Borromean windows of AAAAB and its parts, in barrier-ringed wells

Particles move in the three-dimensional continuum at zero total momentum, with H = Σkᵢpᵢ² + gΣxᵢⱼ v(rᵢⱼ), p = −i∇ and v(r) = −exp(−r²) + 0.1 exp(−(r/2)²). Here k = ħ²/2m is 1 for A and 1/3 for B, and x is 0 for AA and 1 for AB. Like particles are bosons. For AAB, AAAB and AAAAB, numbered as written, bound the critical g above which H has negative spectrum. Which can be bound while none of their parts is?

Bounds are rounded outwards (lower ones down, upper ones up). The table's ratios come from the printed bounds, and are also rounded outwards.

Counting nodes at zero energy shows that p² + gv first binds at g₀ ∈ [3.879, 3.8791]. So a pair binds at g₀(kᵢ + kⱼ)/x, which is in [5.172, 5.173] for AB.
If the kinetic energy T is at least Σaᵢⱼpᵢⱼ², with each pᵢⱼ conjugate to rᵢⱼ, then H ≥ 0 for g ≤ g₀ min(a/x). The naive shares (kᵢ + kⱼ)/(number of bodies − 1) drop each pair's overall motion, and Hall and Post's (kᵢ + kⱼ)(mᵢ + mⱼ)/Σm do not. Better still, take a simplex with squared edges Dᵢⱼ, put (Dⱼₗ − Dᵢₗ)/2Dᵢⱼ of each spectator's pₗ into pᵢⱼ, match T whenever pᵢ = −pⱼ and the rest vanish, and tune D until a is nearly proportional to x. Shares and their equations are exact rationals, used unrounded, and decimals of a/x are rounded down. In the other direction, a trial state has negative energy above g = ⟨T⟩/⟨−Σxv⟩.

AAB. For AB, the naive a/x = 2/3 gives 2.586, and Hall and Post's 16/15 gives 4.137. Edges D₁₂ = 61 and D₁₃ = 35 give p₁₂ = (p₁ − p₂)/2 and p₁₃ = (p₁ − p₃)/2 − (13/35)p₂. Matching needs
a₁₂ + 1.5188 a₁₃ ≈ 2
(1/4) a₁₂ + 1.0165 a₁₃ ≈ 1.333
so T ≈ 0.01260 p₁₂² + 1.309 (p₁₃² + p₂₃²). Now a/x ≥ 1.308, and nothing binds up to 5.073. A Gaussian with ⟨r²⟩ ≈ (3.47, 1.99) has ⟨T⟩ ≤ 2.967 and ⟨Σxv⟩ ≤ −0.4333, so its energy is negative from g = 6.848.

AAAB. For AB, the naive a/x = 4/9 gives 1.724, and Hall and Post's 8/9 gives 3.448. Edges D₁₂ = 65 and D₁₄ = 37 give p₁₂ = (p₁ − p₂)/2 and p₁₄ = (p₁ − p₄)/2 − (14/37)(p₂ + p₃). Matching needs
(3/2) a₁₂ + 1.5431 a₁₄ ≈ 2
(1/2) a₁₂ + 1.0296 a₁₄ ≈ 1.333
so T ≈ 0.002205 (p₁₂² + p₁₃² + p₂₃²) + 1.294 (p₁₄² + p₂₄² + p₃₄²). Now a/x ≥ 1.293, and nothing binds up to 5.015. A Gaussian with ⟨r²⟩ ≈ (3.50, 1.99) has ⟨T⟩ ≤ 4.393 and ⟨Σxv⟩ ≤ −0.6500, so its energy is negative from g = 6.759.

AAAAB. For AB, the naive a/x = 1/3 gives 1.293, and Hall and Post's 16/21 gives 2.955. Edges D₁₂ = 53 and D₁₅ = 30 give p₁₂ = (p₁ − p₂)/2 and p₁₅ = (p₁ − p₅)/2 − (23/60)(p₂ + p₃ + p₄). Matching needs
2 a₁₂ + 1.5606 a₁₅ ≈ 2
(3/4) a₁₂ + 1.0408 a₁₅ ≈ 1.333
so T ≈ 0.001016 (p₁₂² + p₁₃² + p₁₄² + p₂₃² + p₂₄² + p₃₄²) + 1.280 (p₁₅² + p₂₅² + p₃₅² + p₄₅²). Now a/x ≥ 1.280, and nothing binds up to 4.965. A Gaussian with ⟨r²⟩ ≈ (3.52, 1.99) has ⟨T⟩ ≤ 5.794 and ⟨Σxv⟩ ≤ −0.8667, so its energy is negative from g = 6.686.

Sums of correlated Gaussians (their number and time in brackets) give upper bounds. A cluster also has negative spectrum once any part of it does, which gives the better upper bound 5.173 for AAB (from AB) and 5.173 for AAAB (from AB). The last column is the critical g relative to the g at which one of the cluster's pairs first binds, so it is at most 1.
cluster | critical g ≥ | ≤, small basis | ≤, large basis | ratio
AAB | 5.073 | 5.234 (8, 0.1 s) | 5.174 (32, 0.8 s) | [0.980, 1.000]
AAAB | 5.015 | 5.249 (6, 0.2 s) | 5.176 (28, 2.7 s) | [0.969, 1.000]
AAAAB | 4.965 | 5.249 (6, 0.9 s) | 5.173 (28, 28 s) | [0.959, 1.000]
For AAB no window below the pair's 5.172 is proved. For AAAB no window below the pair's 5.172 is proved. For AAAAB no window below the pair's 5.172 is proved.